Second-order bounds on the dipole moment μ_z of GaH₃⁻

GaH₃⁻ has three equal bonds from Ga, spaced evenly about the z axis at the polar angle ∠HGaz, one of them in the yz plane. It has Ga–H = 1.63 Å and ∠HGaz = 72°. Ĥ is the Coulomb Hamiltonian of 7 electrons (28 more are frozen) in 7 orbitals: 7a₁² 5e⁴ 8a₁¹ of Hartree–Fock (ROHF) in aug-cc-pVDZ, and the 3 virtual combinations closest to the STO-3G space. Its rounded integrals define a finite-basis problem, not the continuum one. Energies are in Eh, with totals counted from E(ROHF) = −1924.921 Eh. The spin-averaged Fock levels are 7a₁ −0.374 (55% on Ga), 5e −0.203 (64% on H), 8a₁ 0.103, 9a₁ 0.629 (52% on Ga) and 6e 0.651 (65% on Ga). Percentages are uncertified weights of orbitals on sets of like atoms and, below, of vectors in excitations i → a of the ROHF determinant (only the largest are listed).

ψ is the lowest of 404 ²A′ states (in Cs), and A is the dipole moment μ_z, Σqz over all charges q, about the centre of nuclear charge (in D). Operators are projected on these states. Enclose ⟨A⟩ in ψ with a width quadratic in the error of the trial states φ: configuration interaction truncated by excitation rank. A sharp floor under the second level may be used. Bounds are rounded outwards. Widths are taken from the printed bounds; other table entries, intermediate steps and diagnostics use unrounded values.

As exceptions, shares of the width and ratios quoted in the text come from the printed numbers. The bound s on the sine of φ's angle to ψ is rounded up.

The one-electron matrix of A has the rounded eigenvalues −3.4, −2.37 (×2), −2.15, 0.61 (×2), 5.73, and the frozen electrons add 5.91. Filling the unrounded ones from either end with 4 up spins and 3 down spins gives A₋ = −12.6 ≤ A ≤ A₊ = 17.7. The second ²A′ level (92% 5e → 8a₁), rounded down, is β = 0.170. A verified Cholesky factorization of Ĥ − β plus a rank-one term proves that only ψ lies below it (this step needs the whole matrix, and is not timed below). Let E and a be the means in φ, r = (Ĥ − E)φ, σ = ‖r‖ and f = (A − a)φ. By Temple and Eckart, the sine of φ's angle to ψ is at most s = σ/√(σ² + (β − E)²).

For x ⊥ φ, subtracting [Ĥ, |x⟩⟨φ| − |φ⟩⟨x|] from A leaves ⟨A⟩ unchanged since ψ is an eigenstate (the hypervirial theorem). In φ, the mean becomes a′ = a − 2⟨r, x⟩ and the spread ρ = ‖f − Kx‖, where K is Ĥ − E projected off φ. Splitting ψ along and across φ then puts ⟨A⟩ between a′ ∓ 2sρ + s²(A∓ − a′ ∓ 2σ‖x‖), and solving Kx ≈ f removes the term linear in s.

CISDTQ has E = −0.0333 and σ = 0.003656, so s = 0.003656/√(0.003656² + 0.2033²) ≈ 0.0180. It has a = 0.9207, ‖f‖ = 3.542 and ⟨r, f⟩ = 4.41×10⁻⁶. On f, K has mean 0.51649 and root mean square 0.53983, so the best multiple is x = (0.51649/0.53983²) f = 1.77 f, with ρ = 3.542×√(1 − (0.51649/0.53983)²) ≈ 1.03. With x minimizing ρ among m vectors f, Kf, …:
m | ms | ρ | ‖x‖ | a′ | 2sρ | lower | upper
0 | – | 3.54 | 0 | 0.9207 | 0.127 | 0.78 | 1.06
1 | 2 | 1.03 | 6.28 | 0.9207 | 0.0371 | 0.879 | 0.964
2 | 6 | 0.511 | 7.22 | 0.9209 | 0.0184 | 0.898 | 0.945
4 | 9 | 0.126 | 7.74 | 0.9208 | 0.00454 | 0.911 | 0.931
8 | 14 | 0.00616 | 7.80 | 0.9207 | 0.000221 | 0.916 | 0.927
16 | 19 | 1.55×10⁻⁵ | 7.80 | 0.9207 | 5.59×10⁻⁷ | 0.9163 | 0.9262

At m = 8 the bounds are 0.9207 − 0.000221 − 0.000323×(13.52 + 0.057) and 0.9207 + 0.000221 + 0.000323×(16.78 + 0.057). The two terms in ρ are then 4.0% of the width, against 91% at m = 0. The last x is 70% 7a₁ → 8a₁ and 22% 5e → 6e, and its largest contributions to a′ − a are 4.4×10⁻⁵ (7a₁ 5e⁴ → 8a₁ 9a₁² 6e²), −3.9×10⁻⁵ (7a₁ 5e⁴ → 8a₁ 6e⁴) and 3.2×10⁻⁵ (7a₁² 5e³ → 9a₁² 6e³).

Diagonalization gives 0.9208, from which these errors are counted. Each row uses the first m within 15% of its best width, and the last column divides its width by 0.0826, the distance from ROHF's 0.8382 to the uncertified true 0.9208 (A₋ or A₊ marks a bound no better than that):
φ | dimension | σ | s | error of a | of the last a′ | width at m = 0 | m used | lower | upper | relative width
ROHF | 1 | 0.193 | 0.750 | −0.083 | −0.024 | 29 | 2 | −10 | 14 | 290
CIS | 15 | 0.193 | 0.750 | −0.091 | −0.024 | 29 | 2 | −10 | 14 | 290
CISD | 89 | 0.0396 | 0.192 | −0.0055 | −0.00087 | 3.9 | 4 | 0.3 | 1.7 | 17
CISDT | 239 | 0.0345 | 0.168 | −0.0039 | −0.00071 | 3.3 | 4 | 0.4 | 1.5 | 13
CISDTQ | 361 | 0.00366 | 0.0180 | −2.8×10⁻⁵ | −4.9×10⁻⁶ | 0.28 | 8 | 0.916 | 0.927 | 0.13
CISDTQ5 | 399 | 0.00265 | 0.0131 | −2.4×10⁻⁵ | −3.2×10⁻⁶ | 0.20 | 8 | 0.9182 | 0.9238 | 0.068

From CIS to CISDTQ5, s falls 57-fold, the plain width 140-fold and the corrected one 4300-fold. The ROHF value, 0.838201, is first excluded by CISDTQ, and CISDTQ5 proves that correlation in this space raises ⟨A⟩ by 0.0799 to 0.0856 D. ⟨A⟩ is positive, as CISD is the first to prove. Of the uncertified shift, 0.0826, changes of occupation (chiefly 7a₁ −0.014, 5e −0.045, 9a₁ +0.025 and 6e +0.033) supply 0.0221. The other 0.0605 is off-diagonal, A_pq times the density matrix, with its largest terms from 7a₁–8a₁ (2×2.53×0.00704 ≈ 0.036), 5e–6e (4×1.26×0.00677 ≈ 0.034) and 7a₁–9a₁ (2×0.471×(−0.0106) ≈ −0.010).

Changing Ga–H from 1.63 Å, with new orbitals, CISDTQ5 gives:
Ga–H | ROHF | range | s | m | ρ | a′ | lower | upper
1.40 Å | 2.496 | [−11.9, 19.8] | 0.0087 | 8 | 0.0062 | 2.5533 | 2.5521 | 2.5547
1.90 Å | −0.939 | [−13.3, 16] | 0.022 | 8 | 0.016 | −0.768 | −0.775 | −0.759
2.20 Å | −2.6 | [−14.1, 15.1] | 0.038 | 8 | 0.031 | −2.230 | −2.250 | −2.202
2.60 Å | −4.319 | [−15.1, 15.4] | 0.054 | 8 | 0.027 | −3.694 | −3.730 | −3.635

So ⟨A⟩ falls at each step from 1.40 Å to 2.60 Å, and it has opposite signs at 1.63 Å and 1.90 Å.